The equation of state of the Hubbard model on the two-leg ladder with flux π

Spin-½ electrons move on an infinite one-dimensional lattice with sites A and B in each cell. Each cell's bonds, with the far end's cell offset in brackets, are of two types:
  α: A–A(1), with t = 1; B–B(1), with t = −1
  β (rungs): A–B, with t = 2
Each site has three bonds.

  H = −Σ_bonds t T_ij + Σ_sites U d_i,

with T_ij = Σ_σ (c†_iσ c_jσ + h.c.), n_i = n_i↑ + n_i↓ and d_i = n_i↑ n_i↓. Here U = 8. Let e(n) be the ground-state energy per site at n electrons per site. What do bounds on it prove about the chemical potential, the charge gap at n = 1/2 and phase separation?

Bounds are rounded outwards (lower ones down, upper ones up), and the lines' intercepts down. Percentages come from the printed numbers.

Lower bounds come from Anderson's argument. In a symmetry-averaged state equivalent terms have equal means, so one cell of H − μ Σ n_i has the same mean as any cluster operator h with the same total coefficient for each type of term. That mean is at least the lowest level of h over all particle numbers. All sites are equivalent. Symmetries may change signs of c, so within a type a hopping on a bond of opposite t counts with a minus sign. The coefficients are optimized on the sites A0 B0 A1 B1, and then on A0 B0 A1 B1 A2 B2 A3 B3, there with T_ij and S_i·S_j allowed on further pairs (S_i the spin at i), in 7 s a point. Sites are named by position, so B1 is site B of cell 1. Upper bounds are from matrix-product states of bond dimension up to 56. The gap between the two is given relative to the energy that the upper bound gains over uncorrelated sites, filled at random so as to minimize just the on-site terms.

At n = 1/2, with sites numbered from 1 as listed, the coefficients on four sites, at μ = −0.34, round to
  h = −T_13 + T_24 − 2(T_12 + T_34)/2 + 8(d_1 + d_3)/2 + 8(d_2 + d_4)/2 + 0.34(n_1 + n_3)/2 + 0.34(n_2 + n_4)/2.
With 0, 1, 2, … electrons the lowest levels are about 0.00, −1.24, −2.488, −2.488, −2.04, 1.85, 6.19, 11.78, 17.36. The proved minimum gives e ≥ [−2.4885 − 0.34]/2 ≥ −1.415.

The table's other lower bounds, including all those on 8 sites, come from separate certificates that are not shown. Unless stated otherwise, what follows uses the better lower bound in each row. Each certificate holds at every density, as a line of slope μ below e(n).
n | lower bound, 4 sites | lower bound, 8 sites | upper bound | uncorrelated sites | gap | the better bound's line
1/6 | −0.472 | −0.472 | −0.460 | 0 | 2.6% | −0.001 − 2.828n
1/4 | −0.708 | −0.708 | −0.673 | 0 | 5.2% | −0.001 − 2.828n
1/3 | −0.943 | −0.899 | −0.868 | 0 | 3.6% | −0.144 − 2.267n
1/2 | −1.415 | −1.249 | −1.216 | 0 | 2.7% | −0.552 − 1.395n
2/3 | −1.471 | −1.327 | −1.271 | 0 | 4.4% | −1.293 − 0.052n
3/4 | −1.499 | −1.327 | −1.258 | 0 | 5.5% | −1.545 + 0.29n
1 | −1.361 | −1.060 | −1.052 | 0 | 0.76% | −5.109 + 4.049n
7/6 | −0.120 | 0.052 | 0.120 | 1.333 | 5.6% | −8.511 + 7.339n
5/4 | 0.501 | 0.673 | 0.742 | 2.000 | 5.5% | −8.924 + 7.677n
Exactly, e(0) = 0 and e(2) = 8.

Since e is convex, its slopes on either side of n lie between those of any chords to a lower and a higher density. The best chords give:
  n = 1/6: μ ≥ (−0.472 − 0)/(1/6) ≥ −2.84 and μ ≤ (−0.673 + 0.472)/(1/12) ≤ −2.41
  n = 1/4: μ ≥ (−0.708 − 0)/0.25 ≥ −2.84 and μ ≤ (−1.216 + 0.708)/0.25 ≤ −2.03
  n = 1/3: μ ≥ (−0.899 + 0.460)/(1/6) ≥ −2.64 and μ ≤ (−1.216 + 0.899)/(1/6) ≤ −1.90
  n = 1/2: μ ≥ (−1.249 + 0.868)/(1/6) ≥ −2.29 and μ ≤ (−1.271 + 1.249)/(1/6) ≤ −0.13
  n = 2/3: μ ≥ (−1.327 + 1.216)/(1/6) ≥ −0.67 and μ ≤ (−1.052 + 1.327)/(1/3) ≤ 0.83
  n = 3/4: μ ≥ (−1.327 + 1.216)/0.25 ≥ −0.45 and μ ≤ (−1.052 + 1.327)/0.25 ≤ 1.10
  n = 1: μ ≥ (−1.060 + 1.258)/0.25 ≥ 0.79 and μ ≤ (0.120 + 1.060)/(1/6) ≤ 7.08
  n = 7/6: μ ≥ (0.052 + 1.052)/(1/6) ≥ 6.62 and μ ≤ (0.742 − 0.052)/(1/12) ≤ 8.28
  n = 5/4: μ ≥ (0.673 + 1.052)/0.25 ≥ 6.90 and μ ≤ (8 − 0.673)/0.75 ≤ 9.77
The charge gap at n = 1/2, the jump of the slope, is at most −0.13 + 2.29 = 2.16. Chords cannot show that it is positive.

If two densities coexist, e is linear between them. That rules out these pairs, and any that enclose them:
  0 and 1/3: mixed with weights 1/2 and 1/2, they have energy at least −0.450, but e(1/6) ≤ −0.460;
  1/6 and 1/2: mixed with weights 1/2 and 1/2, they have energy at least −0.861, but e(1/3) ≤ −0.868;
  1/3 and 2/3: mixed with weights 1/2 and 1/2, they have energy at least −1.113, but e(1/2) ≤ −1.216;
  1/2 and 1: mixed with weights 1/2 and 1/2, they have energy at least −1.155, but e(3/4) ≤ −1.258;
  3/4 and 7/6: mixed with weights 2/5 and 3/5, they have energy at least −0.500, but e(1) ≤ −1.052;
  7/6 and 2: mixed with weights 9/10 and 1/10, they have energy at least 0.846, but e(5/4) ≤ 0.742.

At a given μ the density minimizes e − μn. A line a + sn and a trial value Φ of e − μn then require a + (s − μ)n ≤ Φ.
  At μ = −0.5 the state with n = 1/2 reaches −0.966, so n ≥ (−0.966 + 0.144)/(−2.267 + 0.5) ≥ 0.46 and n ≤ (−0.966 + 1.293)/(−0.052 + 0.5) ≤ 0.73.
  At μ = 1.5 the state with n = 1 reaches −2.552, so n ≥ (−2.552 + 1.545)/(0.29 − 1.5) ≥ 0.83 and n ≤ (−2.552 + 5.109)/(4.049 − 1.5) ≤ 1.01.
  At μ = 3.5 the state with n = 1 reaches −4.552, so n ≥ (−4.552 + 1.545)/(0.29 − 3.5) ≥ 0.93 and n ≤ (−4.552 + 5.109)/(4.049 − 3.5) ≤ 1.02.
  At μ = 5.5 the state with n = 1 reaches −6.552, so n ≥ (−6.552 + 5.109)/(4.049 − 5.5) ≥ 0.99 and n ≤ (−6.552 + 8.511)/(7.339 − 5.5) ≤ 1.07.